A quantum dot of 18 unit cubes in three layers

Layer 1:
· · · · ·
· · · · ·
· A B · ·
· C D · ·
· · · · ·

Layer 2:
· · · E ·
· · F G H
I J K L ·
M N O P ·
Q · · · ·

Layer 3:
· · · R ·
· · · · ·
· · · · ·
· · · · ·
· · · · ·

Layers are stacked along z, with x to the right and y up the page. Bound the lowest eigenvalue λ of the continuum −∇² in the union of A to R, with ψ = 0 on its surface. How is the kinetic energy shared between the directions?

Bounds, including the ranges in percent, are rounded outwards (lower ones down, upper ones up). Gaps and those ranges come from the printed bounds.

Enlarging the dot lowers λ, so the enclosing 5×5×3 box gives λ ≥ π²(1/25 + 1/25 + 1/9) ≥ 1.886. The ball of the same volume 18, with a radius just under 1.6258, lies lower too (Faber–Krahn), so λ ≥ π²/1.6258² ≥ 3.733. Along a wall-to-wall chord of length ℓ, the kinetic energy is at least π²/ℓ² per unit probability. Summed over the axis-parallel chords through a point, 1/ℓ² is 1/16 + 1/9 + 1/4 = 61/144 in K and O; 1/16 + 1/4 + 1/4 = 9/16 in J and N; 1/4 + 1/4 + 1/4 = 3/4 in A, B, C and D; 1/16 + 1/16 + 1 = 9/8 in L and P; 1/16 + 1/9 + 1 = 169/144 in G, I and M; 1/9 + 1/9 + 1 = 11/9 in F; and no less in E, H, Q and R. So λ ≥ 61π²/144 ≥ 4.180.

A plane section, which costs at least its own lowest level (certified separately), can replace two of the chords. Each cube then pays for its section and for the chord normal to it.

normal | sections and their lower bounds | a cheapest cube | λ ≥
x | BDFKO 4.69; ACJN 4.93; EGLPR 9.31; IMQ 10.96; H 19.73 | K: 4.69 + π²/16 | 5.30
y | ABIJKL, CDMNOP 4.48; FGH 10.96; ER 12.33; Q 19.73 | L: 4.48 + π²/16 | 5.09
z | EFGHIJKLMNOPQ 2.46; ABCD 4.93; R 19.73 | E: 2.46 + π²/4 | 4.92

The inscribed 2×2×2 box ABCDJKNO gives λ ≤ 3π²/4 ≤ 7.403. A better trial state mixes the normalized ground states of four boxes, each extended by zero: u₁ on ABCDJKNO (2×2×2, level 7.403), u₂ on IJKLMNOP (4×2×1, level 12.96), u₃ on FGKLOP (2×3×1, level 13.44) and u₄ on EGLP (1×4×1, level 20.36). Where they overlap, (∫uᵢuⱼ, ∫∇uᵢ·∇uⱼ) is (0.509, 2.83) for u₁u₂; (0.154, 0.170) for u₁u₃; (0.486, 5.64) for u₂u₃; (0.145, 1.60) for u₂u₄; (0.535, 6.92) for u₃u₄. These are rounded to the safe side, and ψ = 20u₁ + 2u₂ + 3u₃ − u₄ has ∫ψ² ≥ 475.242 and ∫|∇ψ|² ≤ 3420.92, so λ ≤ 7.199.

Hersch's method gives each shared face its own number p, and adds p∫ψ² over that face to the energy on one side and −p∫ψ² on the other, which changes nothing in total. Each cube then separates into intervals with these Robin coefficients at their ends (∞ at walls), and λ is at least the lowest cube's level. The table gives each interval's two coefficients and its ground state, with rounded constants and coordinates measured within the cube, and adds up the exact levels, each rounded down.

cube | x ends: ground state | y | z | level ≥
A | (∞, −0.1): sin(1.50x) | (0, ∞): cos(πy/2) | (∞, −0.3): sin(1.35z) | 2.26 + 2.46 + 1.82 = 6.54
B | (0.1, ∞): sin(1.63(1−x)) | (0.2, ∞): sin(1.69(1−y)) | (∞, −0.6): sin(1.05z) | 2.66 + 2.85 + 1.10 = 6.61
C | (∞, 0): sin(πx/2) | (∞, 0): sin(πy/2) | (∞, −0.4): sin(1.26z) | 2.46 + 2.46 + 1.59 = 6.51
D | (0, ∞): cos(πx/2) | (∞, −0.2): sin(1.43y) | (∞, −0.2): sin(1.43z) | 2.46 + 2.05 + 2.05 = 6.56
E | (∞, ∞): sin(πx) | (−3.1, ∞): sinh(3.09(1−y)) | (∞, 3.6): sin(2.53z) | 9.86 − 9.54 + 6.39 = 6.71
F | (∞, 1.5): sin(2.17x) | (−2.8, ∞): sinh(2.78(1−y)) | (∞, ∞): sin(πz) | 4.72 − 7.72 + 9.86 = 6.86
G | (−1.5, 3.6): sinh(1.43(1−x) + 0.42) | (−1.2, 3.1): sinh(1.07(1−y) + 0.36) | (∞, ∞): sin(πz) | −2.04 − 1.15 + 9.86 = 6.67
H | (−3.6, ∞): sinh(3.59(1−x)) | (∞, ∞): sin(πy) | (∞, ∞): sin(πz) | −12.93 + 9.86 + 9.86 = 6.79
I | (∞, −2.4): sinh(2.36x) | (0, ∞): cos(πy/2) | (∞, ∞): sin(πz) | −5.56 + 2.46 + 9.86 = 6.76
J | (2.4, −0.2): sin(0.982x + 0.39) | (0.1, ∞): sin(1.63(1−y)) | (0.3, ∞): sin(1.74(1−z)) | 0.96 + 2.66 + 3.03 = 6.65
K | (0.2, 2.1): sin(1.21(1−x) + 0.52) | (0.1, 2.8): sin(1.24(1−y) + 0.42) | (0.6, ∞): sin(1.88(1−z)) | 1.46 + 1.52 + 3.53 = 6.51
L | (−2.1, ∞): sinh(2.03(1−x)) | (0.1, 1.2): cos(0.985y − 0.10) | (∞, ∞): sin(πz) | −4.12 + 0.96 + 9.86 = 6.70
M | (∞, −2.2): sinh(2.14x) | (3.6, 0): cos(1.24(1−y)) | (∞, ∞): sin(πz) | −4.58 + 1.53 + 9.86 = 6.81
N | (2.2, −0.1): sin(1.03x + 0.44) | (∞, −0.1): sin(1.50y) | (0.4, ∞): sin(1.79(1−z)) | 1.07 + 2.26 + 3.20 = 6.53
O | (0.1, 2.4): sin(1.19(1−x) + 0.46) | (∞, −0.1): sin(1.50y) | (0.2, ∞): sin(1.69(1−z)) | 1.42 + 2.26 + 2.85 = 6.53
P | (−2.4, ∞): sinh(2.36(1−x)) | (∞, −0.1): sin(1.50y) | (∞, ∞): sin(πz) | −5.56 + 2.26 + 9.86 = 6.56
Q | (∞, ∞): sin(πx) | (∞, −3.6): sinh(3.59y) | (∞, ∞): sin(πz) | 9.86 − 12.93 + 9.86 = 6.79
R | (∞, ∞): sin(πx) | (∞, ∞): sin(πy) | (−3.6, ∞): sinh(3.59(1−z)) | 9.86 + 9.86 − 12.93 = 6.79

Hence λ ≥ 6.51, set by C and K, which beats the planes' 5.30. Subdividing tightens this. Each row below uses the optimal p on its grid for the lower bound, and Rayleigh–Ritz with piecewise triquadratic functions for the upper one. Graded parts grow as 1:3:5 from both ends.

parts per side | numbers p | functions | lower | upper | gap/upper | time
1 | 25 | 53 | 6.57 | 7.00 | 6.1% | 20 ms
2 equal | 316 | 739 | 6.69 | 6.91 | 3.2% | 70 ms
4 equal | 2992 | 7463 | 6.784 | 6.883 | 1.4% | 0.7 s
4 graded | 2992 | 7463 | 6.809 | 6.877 | 0.99% | 0.8 s
6 graded | 10620 | 27083 | 6.838 | 6.873 | 0.51% | 6.1 s

Let T be the ground state's kinetic energy along one axis. Multiplying that term by t is the same as dividing lengths along the axis by √t, and the new level is at most 6.873 + (t − 1)T.

axis | t | lower | upper | hence
x | 0.64 | 6.155 | 6.204 | T ≤ 2.00
x | 1.44 | 7.540 | 7.632 | T ≥ 1.51
y | 0.64 | 5.979 | 6.039 | T ≤ 2.49
y | 1.44 | 7.800 | 7.881 | T ≥ 2.10
z | 0.64 | 5.750 | 5.825 | T ≤ 3.12
z | 1.44 | 7.997 | 8.060 | T ≥ 2.55

With 6.838 ≤ λ ≤ 6.873, T is 21% to 30% of λ along x (the best trial state has 26.1%), 30% to 37% of λ along y (the best trial state has 33.6%) and 37% to 46% of λ along z (the best trial state has 40.3%).